Is there a gap in a chain of 4 species with biased exchange?

Each site of an infinite chain has the states |0⟩, |1⟩, |2⟩, |3⟩, and H = Σhᵢ, where hᵢ acts on 2 consecutive sites as P₁ + P₂ + P₃ + P₄ + P₅ + P₆ + (1/4)P₇, with orthogonal projectors on
P₁: 3|01⟩ − |10⟩
P₂: |02⟩ − 4|20⟩
P₃: |03⟩ − 3|30⟩
P₄: 2|12⟩ − 3|21⟩
P₅: 3|13⟩ − |31⟩
P₆: |23⟩ − 4|32⟩
P₇: the span of |11⟩, |22⟩, |33⟩
Bound Δ, the infimum of the positive spectrum over all finite defects and domain walls between zero-energy states.

All bounds are rounded outwards (lower ones down, upper ones up). The percentage width comes from the printed bounds.

The moves conserve the counts N(1), N(2) and N(3). Up to period 3, the repeating pattern on which no term acts is 0.

Upper bounds. H maps a finite defect in such patterns only to other shapes and positions of it, and any positive level among these is at least Δ (z is the Bloch phase per step, tried at ±1). A search of hundreds of defects for low levels gave these examples:
- …000 2 000… only hops, in steps of 1. On it 17H = 17 − 4z − 4z⁻¹. At z = 1 this is 9/17.
- …000 1 000… only hops, in steps of 1. On it 10H = 10 − 3z − 3z⁻¹. At z = 1 this is 2/5.
- …000 13 000… reaches more than 1000 shapes. Keeping 3, 10, 40, 200, 1000 of them, always adding the narrowest neighbour (widths up to 3, 6, 21, 101, 501), and minimizing ⟨H²⟩/⟨H⟩, which ignores zero modes, gives Δ ≤ 0.264, 0.0567, 0.0559, 0.0559, 0.0559, the last at z = 1.

On 3 sites, h₁+h₂ splits the strings on which it acts into connected classes. Those with the lowest nonzero levels are:
011 101 110 (and 3 more with this spectrum): [[23,−6,0], [−6,20,−6], [0,−6,7]]/20, characteristic polynomial 400x³ − 1000x² + 689x − 107, eigenvalues 0.219, 0.863, 1.42
013 031 103 130 301 310: [[18,−3,−3,0,0,0], [−3,2,0,0,−3,0], [−3,0,2,−3,0,0], [0,0,−3,18,0,−3], [0,−3,0,0,18,−3], [0,0,0,−3,−3,2]]/10, characteristic polynomial x(x − 2)(100x² − 200x + 27)², eigenvalues 0, (10 − √73)/10 (×2), (10 + √73)/10 (×2), 2
022 202 220 (and 2 more with this spectrum): [[21,−16,0], [−16,68,−16], [0,−16,81]]/68, characteristic polynomial 4624x³ − 11560x² + 8125x − 1317, eigenvalues 0.231, 0.902, 1.37
112 121 211 (and 1 more with this spectrum): [[29,−24,0], [−24,52,−24], [0,−24,49]]/52, characteristic polynomial 2704x³ − 6760x² + 4325x − 557, eigenvalues 0.172, 0.770, 1.56
123 132 213 231 312 321: [[810,−520,−1020,0,0,0], [−520,4069,0,0,−663,0], [−1020,0,3519,−663,0,0], [0,0,−663,351,0,−520], [0,−663,0,0,901,−1020], [0,0,0,−520,−1020,3610]]/2210, characteristic polynomial x(x − 2)(17x² − 34x + 7)², eigenvalues 0, (17 − √170)/17 (×2), (17 + √170)/17 (×2), 2

Lower bounds. Let εₘ be the least nonzero level of m consecutive terms with open ends. Terms more than 1 apart commute, so their products are ≥ 0, and ‖h‖ ≤ 1. Squaring the block and adding its translates, as Knabe did, then gives Δ ≥ (mεₘ − 1)/(m − 1), which no length below makes positive. More flexibly, a semidefinite program makes Σᵢⱼhᵢhⱼ/(m − |i − j|) − γΣhᵢ/m + Y⊗1 − 1⊗Y ≥ 0 on the block, where Y acts on the excited states of m − 1 terms, within each class of strings that they connect. Over all translates Y cancels and only distant products are missing, so H² ≥ γH and Δ ≥ γ.
m | largest matrix | εₘ ≥ | in the class of | unknowns in Y | γ | seconds
2 | 6 | 0.1455 | 013 | 9 | fails (≈ −0.71) | 0.03
3 | 24 | 0.0584 | 0123 | 126 | fails (≈ −0.12) | 0.09
4 | 60 | 0.0392 | 00123 | 1413 | 0.0317 | 1
5 | 180 | 0.0371 | 000123 | – | not run | 0.2

What mattered at m = 4. Each version of that inequality is limited by a worst block state (uncertified), whose products at distance 0, 1, … add up to about the best γ, in units of its energy. With Y = 0 it has 2, 21, 48, 29% of its energy on successive terms, whereas Y forces equal shares.
version | % of its energy in the leading parts of h | products by distance | γ
Y = 0 | P₄: 38, P₅: 31, P₁: 26, P₃: 3, the rest: 2 | 1.000, −1.288, 0.019, 0.001 | none
no products beyond distance 1 | P₅: 48.8, P₁: 25.6, P₃: 25.6 | 1.000, −1.269 | none
full | P₅: 47.0, P₁: 26.5, P₃: 26.5 | 1.0000, −1.1539, 0.1733, 0.0124 | 0.0317

So 0.0317 ≤ Δ ≤ 0.0559, a width of 43% of the upper bound.